Combining N-representability conditions on a budget: 7 electrons in 7 orbitals of the radical [B]=COO

The radical CH₂BO₂ (SMILES [B]=COO, with its heavy atoms numbered from the left). It lies in the xy plane. Bond lengths in Å: B–C 1.39; C–H5 1.09. We keep 7 electrons in 7 localized ROHF/cc-pVDZ orbitals of the doublet, and freeze the other 22. Filled in the mean field: 1 = σ(C–H5), 2 = pz(O3), 3 = sp(B). Half filled: 4 = πz(B–C). Empty: 5 = p(B), 6 = πz*(B–C), 7 = σ*(C–H5).

H = Σ h_pq E_pq + ½ Σ (pq|rs)(E_pq E_rs − δ_qr E_ps), where E_pq = a_p†a_q + b_p†b_q, and a and b annihilate up and down electrons. Our bounds are for this finite model, defined by these rounded integrals, with h_pq = h_qp, (pq|rs) = (qp|rs) = (rs|pq) and all others zero. Repulsion integrals under 6 were replaced by their mean field. All energies are in millihartree.
h11 = −2925, h22 = −2636, h33 = −1913, h44 = −2421, h55 = −1905, h66 = −1970, h77 = −2001, h13 = 25, h15 = 53, h17 = −241, h24 = −62, h26 = 55, h35 = −21, h37 = 8, h46 = 201, h57 = −59
(11|11) = 700, (11|22) = 312, (11|33) = 221, (11|44) = 415, (11|55) = 270, (11|66) = 330, (11|77) = 641, (22|22) = 710, (22|33) = 178, (22|44) = 355, (22|55) = 208, (22|66) = 260, (22|77) = 308, (33|33) = 497, (33|44) = 287, (33|55) = 445, (33|66) = 402, (33|77) = 217, (44|44) = 455, (44|55) = 329, (44|66) = 391, (44|77) = 407, (55|55) = 493, (55|66) = 409, (55|77) = 264, (66|66) = 442, (66|77) = 325, (77|77) = 643
(14|14) = 26, (15|15) = 12, (16|16) = 14, (17|17) = 153, (24|24) = 62, (26|26) = 17, (34|34) = 13, (35|35) = 78, (36|36) = 63, (45|45) = 7, (46|46) = 91, (47|47) = 17, (56|56) = 20, (67|67) = 10
(11|13) = −12, (11|15) = −58, (11|17) = 11, (11|24) = 49, (11|26) = −38, (11|35) = 18, (11|37) = −8, (11|46) = −102, (11|57) = −9, (22|15) = −13, (22|17) = 49, (22|24) = −119, (22|26) = 41, (22|35) = −8, (22|46) = −86, (33|15) = 22, (33|17) = 27, (33|24) = 27, (33|37) = 8, (33|46) = 77, (44|13) = −6, (44|15) = −11, (44|17) = 86, (44|24) = 40, (44|26) = −26, (44|46) = −62, (44|57) = −10, (55|15) = 25, (55|17) = 37, (55|24) = 32, (55|37) = 6, (55|46) = 62, (66|15) = 6, (66|17) = 65, (66|24) = 41, (66|26) = −15, (66|46) = 23, (66|57) = −8, (77|13) = −9, (77|15) = −51, (77|24) = 48, (77|26) = −38, (77|35) = 14, (77|37) = −6, (77|46) = −100, (77|57) = −7
(12|14) = 9, (12|16) = −7, (12|47) = 6, (14|16) = −18, (14|27) = 6, (14|36) = 6, (14|47) = 18, (14|67) = −14, (15|46) = 21, (16|47) = −13, (16|67) = 11, (17|24) = 18, (17|26) = −14, (17|46) = −35, (17|57) = −21, (24|26) = −29, (26|46) = 17, (27|47) = 6, (34|36) = 26, (45|56) = 10, (46|57) = 7, (47|67) = −13

What is the best lower bound on the energy E of the lowest doublet that we can find, if the conditions that we add to P, Q and G may cost 5000 in all? The variational 2-RDM (two-electron reduced density matrix) lower bound, or bootstrap, is a semidefinite program. Its unknowns are the one- and two-body moments (expectation values), and it minimizes ⟨H⟩ under conditions that the true state meets. The moments that it finds, the minimizer, need not be those of any state. They can be taken real, and averaged over spin rotations and the changes of orbitals' signs that leave H unchanged. For an open shell, averaging over rotations makes the program smaller but the bound weaker. We start with the sum rules ⟨N⟩ = 7, ⟨E_pq N⟩ = 7⟨E_pq⟩ and ⟨S²⟩ = ¾, and with ⟨O†O⟩ ≥ 0 for every O that removes two electrons (the P condition), adds two (Q) or moves one (G).

For orbital 1, say, α1 = a1†a1, β1 = b1†b1, α1′ = 1 − α1, n1 = E11, m1 = 2 − n1, q1 = n1 − 1, S1 is its spin, and z1, s1 and d1 project on zero, single and double occupation. A configuration lists the number of electrons in each orbital. The upper bound comes from a truncated configuration-interaction (CI) trial state, here CI in the configurations 2221000, 2201200, 2201020, 0221002, 2202010, 1221001, 1220011 and 2201101, at −10642.516. Its main configurations, with their weights rounded down, are 2221000 94.5%, 2201200 3.0%, 2201020 0.98%, 0221002 0.68%, 2202010 0.50%, 1220011 0.09%. We build several such states with the help of full CI, which is affordable here, and pick one with a small error. Full CI also guides the search, by showing how much is left to gain. Numbers are computed in floating point unless they are called proved. Proved bounds are rounded outwards. Unproved energies and gains can be off by 1 in their last digit, as we round them so that they add up. Working uses the printed numbers, an expectation value given without working uses the unrounded moments, and a 0 may be a small number rounded.

P, Q and G give −10660.435, which leaves a gap of 17.919. We show a few of the moments, rounded, in units of 10⁻³. We mostly pick ones that differ a lot from the trial state's, or that a test below depends on.
moment | meaning | trial state | minimizer
d6 | πz*(B–C) doubly occupied | 10 | 28
m3 | holes in sp(B) | 93 | 273
q4 | excess electrons in πz(B–C) | 4 | 125
s4 | πz(B–C) singly occupied | 994 | 873
S4·S6 | spin correlation of πz(B–C) and πz*(B–C) | 0 | −36
E64 | an electron from πz(B–C) to πz*(B–C) | 7 | 88
E51E64 | electrons from σ(C–H5) to p(B) and from πz(B–C) to πz*(B–C) | 0 | −144
Against the trial state, the minimizer changes the terms of H that move no electrons by +44.26. Among the others, it saves most on moving an electron from πz(B–C) to πz*(B–C) (−29.60).

Erdahl's T1 condition is ⟨O†O + OO†⟩ ≥ 0 for any sum O of products of three annihilators. The three-body terms cancel. T2 is like T1, but for products of a creator followed by two annihilators. The negative eigenvalues of the whole T1 matrix, over spin orbitals, add up to −356 in those units, with most weight on products of the orbitals 345 (13%), 346 (9%), 446 (8%) and 335 (7%). Those of T2 add up to −1271, led by 6†46 (8%), 6†36 (6%), 6†35 (5%) and 3†16 (4%).

To find the numbered tests, we scan thousands of simple inequalities at the minimizer, and pick a few that it breaks, favouring short ones with a large estimated gain.

(1) Let T = S4 + S6 + S7, the spin of πz(B–C), πz*(B–C) and σ*(C–H5), and X = s4 − s6 − s7. If just 4 is singly occupied, X = 1 and a spin is left over, so T² ≥ ¾. Otherwise X ≤ 0. So T² ≥ ¾X.
⟨T² − ¾X⟩ = ⟨(3/2) s6 + (3/2) s7 + 2 S4·S6 + 2 S4·S7 + 2 S6·S7⟩ = (3/2)(11) + (3/2)(2) + 2(−36) + 2(−4) + 2(0) = −60.5, which is impossible. The trial state gives 10.6. Mixing in 60.5/71.1 ≈ 85% of the trial state would repair it, so alone it can close at most that much of the gap.

(2) The spin of πz(B–C) can couple to πz*(B–C) only while that holds one electron, and S4·S6 is −¾ in a singlet and ¼ in a triplet. So S4·S6 ≥ −¾ s6.
⟨¾ s6 + S4·S6⟩ = ¾(11) + (−36) = −27.75, which is impossible. The trial state gives 4.5.

(3) While πz*(B–C) holds one electron, the other orbitals have spin 0 or 1, to make ½ in all. Then S6·S = ½(S² + S6² − (S − S6)²) is ¾ or −¼. So S6·S ≥ −¼ s6.
⟨S6·S⟩ = ⟨¾ s6 + S1·S6 + S2·S6 + S3·S6 + S4·S6 + S5·S6 + S6·S7⟩ = ¾(11) + 0 + 0 + 2 + (−36) + 0 + 0 = −25.75
⟨¼ s6 + S6·S⟩ = ¼(11) + (−25.75) = −23, which is impossible. The trial state gives 5.7.

(4) X = β2′ + α4 + α6 − α2′ − β6 takes integer values, so X(X − 1) ≥ 0.
⟨½X(X − 1)⟩ = ⟨α2′ + β6 − α2′β2′ − α2′α4 + β2′α4 − α2′α6 + β2′α6 + α2′β6 − β2′β6 + α4α6 − α4β6 − α6β6⟩ = 2 + 34 − 1 − 2 + 1 − 2 + 2 + 2 − 2 + 0 − 24 − 28 = −18, which is impossible. The trial state gives 3.

Braces limit O to some orbitals. Three sets in braces give the orbitals for each of O's three factors. Doublet or quartet limits O to that spin. We can ask that a few orbitals have a positive reduced density matrix, with only the electron numbers and spins that the other orbitals can complete. Its higher moments are new unknowns, shared with any other condition on those orbitals.
A condition's cost is its number of Lagrange multipliers: one for an equation or inequality, and r(r + 1)/2 for each spin block with r rows, which makes 3724 for P, Q and G. Its least eigenvalue is that of its matrix at the current minimizer, in the moments' units, with a row for each distinct product of operators. Its gain is the rise in the bound when we add it and solve again. A density matrix has a row for each allowed state. Higher moments are chosen to make the least eigenvalue as large as possible, even where kept conditions share them.
These are the candidates, each tried on its own. Some come from the tests. The others are of types drawn at random, with any orbitals picked from many choices for a large estimated gain, at this minimizer or at the one with another candidate added.
condition | cost | least eigenvalue | gain
(a) (1) alone | 1 | – | 1.578
(b) (2) alone | 1 | – | 2.009
(c) doublet T1 on {3}{5}{4,6} | 10 | −31 | 2.040
(d) quartet T2 on {1,2,4,6,7}†{1,4,5,7}{3,4,5,7} | 1275 | −6.0 | 1.462
(e) T2 on {1,3,6}†{3,4,5,6}{3,4,5,6} | 1347 | −24 | 4.472
(f) T2 on {1,2,7}†{1,4,6}{1,5,7} | 1626 | −5.2 | 1.276
(g) density matrices of {1,3,4,6} and {3,4,5,6} | 1886 | −0.60 | 7.116
(h) T2 on {1,3,4,6} | 2380 | −24 | 4.197

Do the gains add? We try some pairs.
conditions | cost | sum of their gains | gain together
(a) and (h) | 2381 | 5.775 | 4.211
(b) and (f) | 1627 | 3.285 | 3.171
(b) and (h) | 2381 | 6.206 | 4.197
(c) and (e) | 1357 | 6.512 | 5.039
(c) and (f) | 1636 | 3.316 | 3.172
(c) and (h) | 2390 | 6.237 | 4.556
(d) and (f) | 2901 | 2.738 | 1.911
(d) and (g) | 3161 | 8.578 | 8.467
(d) and (h) | 3655 | 5.659 | 5.347
(e) and (f) | 2973 | 5.748 | 5.360
(f) and (g) | 3512 | 8.392 | 8.294
(g) and (h) | 4266 | 11.313 | 7.116
Of these pairs, (g) and (h) overlap most, by 4.197. No pair gains much more than its parts.

These are all the combinations that fit the budget and leave no room for another candidate.
conditions | cost | sum of their gains | gain together
(a), (b), (c), (d), (e) and (f) | 4260 | 12.837 | 6.359
(a), (b), (c), (d), (e) and (g) | 4520 | 18.677 | 8.584
(a), (b), (c), (d), (f) and (g) | 4799 | 15.481 | 8.950
(a), (b), (c), (d) and (h) | 3667 | 11.286 | 5.669
(a), (b), (c), (e), (f) and (g) | 4871 | 18.491 | 8.352
(a), (b), (c), (e) and (h) | 3739 | 14.296 | 5.258
(a), (b), (c), (f) and (h) | 4018 | 11.100 | 5.632
(a), (b), (c), (g) and (h) | 4278 | 16.940 | 7.116
We keep (a), (b), (c), (d), (f) and (g). Adding up the separate gains would have chosen (a), (b), (c), (d), (e) and (g), and lost 0.366.

The gap is now 8.969. What is still wrong with the minimizer? The unit is now 10⁻⁴.
moment | meaning | trial state | minimizer
z2 | pz(O3) empty | 0 | 14
m1m3 | holes in σ(C–H5) times holes in sp(B) | 0 | 313
m3n7 | holes in sp(B) times electrons in σ*(C–H5) | 10 | 293
S1·S2 | spin correlation of σ(C–H5) and pz(O3) | 0 | −12
E51E64 | electrons from σ(C–H5) to p(B) and from πz(B–C) to πz*(B–C) | 0 | −952
Against the trial state, the minimizer changes the terms of H that move no electrons by +12.95. Among the others, it saves most on moving two electrons from σ(C–H5) and πz(B–C) to p(B) and πz*(B–C) (−4.00), then a pair from σ(C–H5) to σ*(C–H5) (−2.48), then two electrons from pz(O3) to πz(B–C) and πz*(B–C) (−1.88).

The negative eigenvalues of T1 add up to −697, led by 335 (11%), 147 (10%), 336 (8%) and 337 (8%). Those of T2 add up to −3817, led by 3†17 (4%), 3†15 (4%), 6†17 (3%) and 5†17 (3%).

(5) The spin of pz(O3) can't pair fully with σ(C–H5) and πz*(B–C) at once. They have spin j ≤ 1, and its product with a spin ½ is at least −(j + 1)/2. So S2·(S1 + S6) ≥ −s2.
⟨s2 + S1·S2 + S2·S6⟩ = 12 + (−12) + (−5) = −5, which is impossible. The trial state gives 0.

(6) W = 2 S1·S2 + S2·S4 vanishes unless pz(O3) has an unpaired electron. If only orbital 1 has one too, W ≥ −3/2, and if only 4 has, W ≥ −¾. If both have, W is ¾ in the quartet and −¾ ± ½√3 in the doublets. So, rounding down, W ≥ −(13/8) s2.
⟨(13/8) s2 + 2 S1·S2 + S2·S4⟩ = (13/8)(12) + 2(−12) + (−5) = −9.5, which is impossible. The trial state gives 0.

T2′ extends T2 by letting each of its two squares add its own single annihilators, on any of the same orbitals, to O.
Leaving out each addition in turn would lose 0.000, 0.000, 0.000, 0.656, 0.483 and 4.450. So doublet T1 on {3}{5}{4,6}, for one, could now be dropped. For comparison, P, Q and G would leave 8.782 with all of T1 at a cost of 6958, or 4.780 with all of T2′ at a cost of 74781.

For the member of the multiplet with Sz = S, which S₊ annihilates, instead of the average over rotations, P, Q and G alone would cost 10675 and leave an energy gap of 10.056.

For the conditions that we kept, the Lagrange multipliers write H as a constant plus terms with nonnegative expectation values (a sum-of-squares certificate, too long to print). Rounding them and the trial state, checking in exact arithmetic and rounding the result outwards proves −10651.485 ≤ E ≤ −10642.515.
Evaluating the certificate in the trial state shows where the remaining gap is, rounded so as to add up: 0.731 in P, 1.331 in Q, 4.435 in G, 0.926 in quartet T2 on {1,2,4,6,7}†{1,4,5,7}{3,4,5,7}, 0.812 in T2 on {1,2,7}†{1,4,6}{1,5,7} and 0.734 in the density matrices of {1,3,4,6} and {3,4,5,6}. The other conditions have under 0.001 each. Full CI gives −10646.487, so 3.971 of the gap is the trial state's own error.